Three spin-½ fermions in a row of four wells, in one dimension

Three spin-½ fermions (ħ = m = 1) move in the continuum on the whole line, in the potential v(x) = −6 exp(−(x + 3)²/0.5625) − 5 exp(−(x + 1)²/0.5625) − 5 exp(−(x − 1)²/0.5625) − 5.5 exp(−(x − 3)²/0.5625). They have the softened dipolar repulsion w(r) = 0.5/(r² + 0.5625)^(3/2). E is the lowest doublet, and E′ the lowest quartet.

Bounds, including those on v, orbital energies and Onsager's cost, are rounded outwards (lower ones down, upper ones up). Gaps come from the printed numbers.

Cutting the line at ±7 with Neumann conditions can only lower E, and v ≥ −0.001 outside. With one, two or three particles out there, their repulsion dropped and the rest bounded as below, the energy is at least −7.819 − 0.001 = −7.820, −4.094 − 2 × 0.001 = −4.096 or −3 × 0.001 = −0.003. So a lower bound for |x| < 7 holds on the whole line, up to −7.820.

Inside the cuts, orbitals 1 to 4 have energies of at least −4.094, −3.728, −3.433, −3.150. Dropping w gives E ≥ −2 × 4.094 − 3.728 = −11.916.

Onsager: w is positive definite, so the three particles with countercharges 1, 0.4, 0.4 and 0.6 at −3, −1, 1 and 3 have energy ≥ 0, self-terms included. In place of their repulsion, v gains w(|x + 3|) + 0.4w(|x + 1|) + 0.4w(|x − 1|) + 0.6w(|x − 3|), at a cost of ½(3 + 1² + 0.4² + 0.4² + 0.6²)w(0) + 0.8w(2) + 0.64w(4) + 0.6w(6) ≤ 2.821. The new levels inside the cuts give E ≥ −2 × 3.232 − 3.182 − 2.821 = −12.467, worse than dropping w.

A preliminary trial state gives E ≤ −11.29. Bazley's inequality w ≥ P[P(w + c)⁻¹P]⁻¹P − c holds for any projection P and shift c > 0. If P keeps the orbital products with energy under the cutoff −11.29 + 3c, all others stay at or above −11.29, and a finite matrix gives the bound. Projected singly, the pairs in the orbitals (1,1,2), even or odd under exchange, would trade means for harmonic means:
pair | number | ⟨w⟩ | 1/⟨1/(w + 0.1)⟩ − 0.1
(1,1) even | 1 | 0.734 | 0.486
(1,2) odd | 1.5 | 0.0052 − 0.0009 ≈ 0.0043 | 0.0038
(1,2) even | 0.5 | 0.0052 + 0.0009 ≈ 0.0061 | 0.0040
First order is about −11.916 + 0.734 + 1.5 × 0.0043 + 0.5 × 0.0061 ≈ −11.173. The cutoff −10.99 keeps six doublets and gives −11.405. The best trial state's main configurations in the first eight orbitals have these uncertified weights.
orbitals | energy | in that matrix's lowest state | in the best trial state
(1,1,2) | −2 × 4.094 − 3.728 = −11.916 | 0.8782 | 0.6218
(1,2,3) | −4.094 − 3.728 − 3.433 = −11.255 | 0.1022 | 0.3013
(1,2,2) | −4.094 − 2 × 3.728 = −11.550 | 0.0178 | 0.0463
(1,2,4) | −4.094 − 3.728 − 3.150 = −10.972 | left out | 0.0134
(1,3,3) | −4.094 − 2 × 3.433 = −10.960 | left out | 0.0049
(1,1,3) | −2 × 4.094 − 3.433 = −11.621 | 0.0018 | 0.0034
(2,3,3) | −3.728 − 2 × 3.433 = −10.594 | left out | 0.0030
all others | – | under 0.0005 | 0.0059

Rayleigh–Ritz with walls at ±7 gives upper bounds, and gaps are relative to w's effect, 0.615.
c | cutoff | Neumann states | lower | upper | gap | time
0.1 | −10.99 | 6 | −11.41 | −11.27 | 23% | 30 ms
0.3 | −10.39 | 15 | −11.358 | −11.289 | 11% | 30 ms
1 | −8.29 | 37 | −11.323 | −11.295 | 4.6% | 30 ms
2 | −5.29 | 181 | −11.3068 | −11.2997 | 1.2% | 60 ms
3 | −2.29 | 476 | −11.3035 | −11.3007 | 0.46% | 0.14 s
5 | 3.71 | 1530 | −11.30187 | −11.30125 | 0.10% | 1.5 s
With fewer states, Neumann cuts at ±4 give −11.578 inside and −9.042 outside, and walls there give −11.076. Neumann cuts at ±5 give −11.305 inside and −7.825 outside, and walls there give −11.299. Altogether −11.30187 ≤ E ≤ −11.30125.

The same method encloses the other state.
state | bound without w (inside the cuts) | main orbitals and weight | lower | upper | minus E
lowest quartet | −11.255 | (1,2,3), over 99% | −11.163483 | −11.163468 | [0.137767, 0.138402]

Other repulsions give:
w | E | E′ − E
0.05/(r² + 0.5625)^(3/2) | [−11.84183, −11.84172] | [0.59714, 0.59727]
0.125/(r² + 0.5625)^(3/2) | [−11.73404, −11.73347] | [0.50273, 0.50332]
0.25/(r² + 0.5625)^(3/2) | [−11.5646, −11.5627] | [0.35472, 0.35665]
0.75/(r² + 0.5625)^(3/2) | [−11.1840, −11.1827] | [0.06241, 0.06380]